Bound states of a waveguide junction with four leads

· ↑ ·
← A →
· ↓ ·

The lettered column is 10 wide, and the row is 9 high. Each arrow continues its row or column to infinity. With hard walls, bound the eigenvalues λₙ of −∇² below the continuum.

Bounds are rounded outwards (lower ones down, upper ones up). Gaps and percentages come from the printed numbers.

The leads are 9 and 10 wide, so the continuum's edge is π²/100 = 0.09869604. Cutting off the leads and separating these pieces, with Neumann conditions on all sides that aren't entirely wall, can only lower any level that lies below the edge:

piece | size | hard on | levels/π²
A | 10×9 | no side | 0 + 0 = 0; too high: (1/10)² + 0 = 1/100

With one value below 1/100, at most one level lies there. Hard walls around A give 181/8100, too high to show binding.

Cut each lead off. A hard wall at the cut raises the levels. A Robin wall with the coefficient κ = √(t − ε), where t is that lead's threshold, can only lower any level that lies below the energy ε. With ε at the edge, finite elements (Lehmann–Goerisch from below, Ritz from above) bracket the count:

lead kept, in widths | Robin levels ≥ | hard levels ≤ | count | time
0 | 0.02406, 0.1459 | 0.2206 | 0 to 1 | 0.2 s
1/2 | 0.06694, 0.1218 | 0.08251, 0.1946 | 1 | 0.3 s
3/2 | 0.07149, 0.1046 | 0.07195, 0.1226 | 1 | 0.5 s

Putting ε at the level gives the lower bound below, and trial tails that decay at the rate κ give the upper one. Binding is the edge minus the upper bound.

n | widest lead's κ | lower | upper | binding/edge | gap/binding
1 | 0.1642 | 0.0716962 | 0.0716976 | 27.4% | 0.0052%

So exactly one level lies below the edge.